A lower bound from overlapping impurity models for a ring of 15 sites in the Hubbard model

The 15 sites have one orbital each, and the 15 bonds are 1–2–…–15 and 1–15. The Hamiltonian is H = −t Σ hᵢⱼ + U Σ nᵢ↑nᵢ↓, where hᵢⱼ = Σσ (c†ᵢσ cⱼσ + h.c.) hops along a bond. Here t = 1 and U = 6, so energies are in units of t.

We bound E₀, the lowest energy of this finite lattice model with 13 electrons, by writing H as small impurity models plus free electrons.

Bounds are rounded outwards (lower ones down, upper ones up). Gaps and their percentages come from the printed numbers.

The one-electron levels are −2, −1.827 (twice), −1.338 (twice), −0.618 (twice), 0.209 (twice), 1 (twice), 1.618 (twice) and 1.956 (twice), so 13 free electrons leave an open shell, with three in the two orbitals at −0.618. The best determinant found gives −6.550 and a matrix-product state of bond dimension 320 gives E₀ ≤ −9.087. The difference, 2.537, serves as the correlation energy.

Let P be the spin-summed density matrix of free electrons at a temperature τ. For τ = 2, the best of seven tried for single sites, the chemical potential is −0.60 and the occupations, each rounded from its full value, are 1.34, 1.30 (×2), 1.18 (×2), 1.00 (×2), 0.80 (×2), 0.62 (×2), 0.50 (×2) and 0.44 (×2). In P, site i is tied to just one other orbital, its bath fᵢ ∝ Σ Pᵢⱼcⱼ over j ≠ i. Since 6n↑n↓ = 3(n − 1)² + 3(n − 1), we take from H, for each site, the two-orbital piece 3(nᵢ − 1)² − vΣσ(c†ᵢσfᵢσ + h.c.) + a(nᵢ − 1) + b(Σσ f†ᵢσfᵢσ − 1), with fᵢ normalized. What remains has no interaction, and the lowest energies of all the parts add up to a lower bound, although the fᵢ overlap. A piece's lowest energy is taken over all electron numbers. Below, fᵢ is row i of 100P, rounded and without its smallest entries, for the first of the equivalent sites; v, a and b are tuned; and the slack is the piece's mean in the symmetry-averaged trial state less its bound.

sites | fᵢ ∝ | v | a | b | energy ≥ | slack
1, 2, 3, 4, 5, 6, 7, 8, 9, 10, 11, 12, 13, 14, 15 | 23c₂ + 23c₁₅ | 0.65 | 1.61 | 0.11 | −0.5740 | 0.221

The 15 pieces add up to at least −8.61. H's one-body matrix less theirs has eigenvalues e = −1.9915, −1.9412 (twice), −1.8166 (twice), −1.6809 (twice), −1.6625 (twice), −1.6233 (twice), −1.5955 (twice) and −1.5842 (twice), and the remainder is Σ e(n − 1) over those orbitals, plus (U/2)(13 − 15) = −6. With 13 electrons Σ e(n − 1) is at least 1.743, so E₀ ≥ −6 + 1.743 − 8.61 = −12.867. The 15 pieces' slacks add up to 3.315, which is 88% of the 3.78 between this and the upper bound.

With P unrounded, τ sets how far the baths reach. A piece can also be a bond with its baths (orthogonalized to it and each other), any one-body terms and tuned shares of U. Each bound is found and verified in about 0.04 s for sites and 0.1 s for bonds, and gaps are shares of the correlation energy.

τ | neighbours' share of Σ Pᵢⱼ², i ≠ j | E₀ ≥ from 15 sites | gap | E₀ ≥ from 15 bonds | gap
0.1 | 86% | −15.163 | 239% | −12.674 | 141%
0.2 | 88% | −14.908 | 229% | −12.476 | 134%
0.3 | 91% | −14.335 | 207% | −12.035 | 116%
0.5 | 96% | −13.317 | 167% | −11.226 | 84%
0.7 | 98% | −12.850 | 148% | −10.807 | 68%
1 | 99% | −12.637 | 140% | −10.586 | 59%
2 | 99.9% | −12.580 | 138% | −10.841 | 69%

At τ = 1, the 15 connected triples with their baths (up to six orbitals, 2.8 s) give E₀ ≥ −10.051, a gap of 38%. Without baths, the bounds and gaps are −18.517 (372%) for sites, −14.415 (210%) for bonds, −11.234 (85%) for triples and −10.343 (50%) for connected sets of four. At best, −10.051 ≤ E₀ ≤ −9.087. At other U, the best of those temperatures give:

U | best determinant | E₀ ≤ | τ | E₀ ≥ from sites | gap | τ | E₀ ≥ from bonds | gap
0.5 | −17.116 | −17.175 | 0.1 | −17.496 | 544% | 0.1 | −17.391 | 366%
1 | −15.721 | −15.953 | 0.3 | −16.727 | 334% | 0.3 | −16.396 | 191%
2 | −12.946 | −13.853 | 0.7 | −15.346 | 165% | 0.7 | −14.627 | 85%
4 | −8.506 | −10.878 | 1 | −13.541 | 112% | 1 | −12.078 | 51%
8 | −5.542 | −7.972 | 2 | −11.955 | 164% | 1 | −9.672 | 70%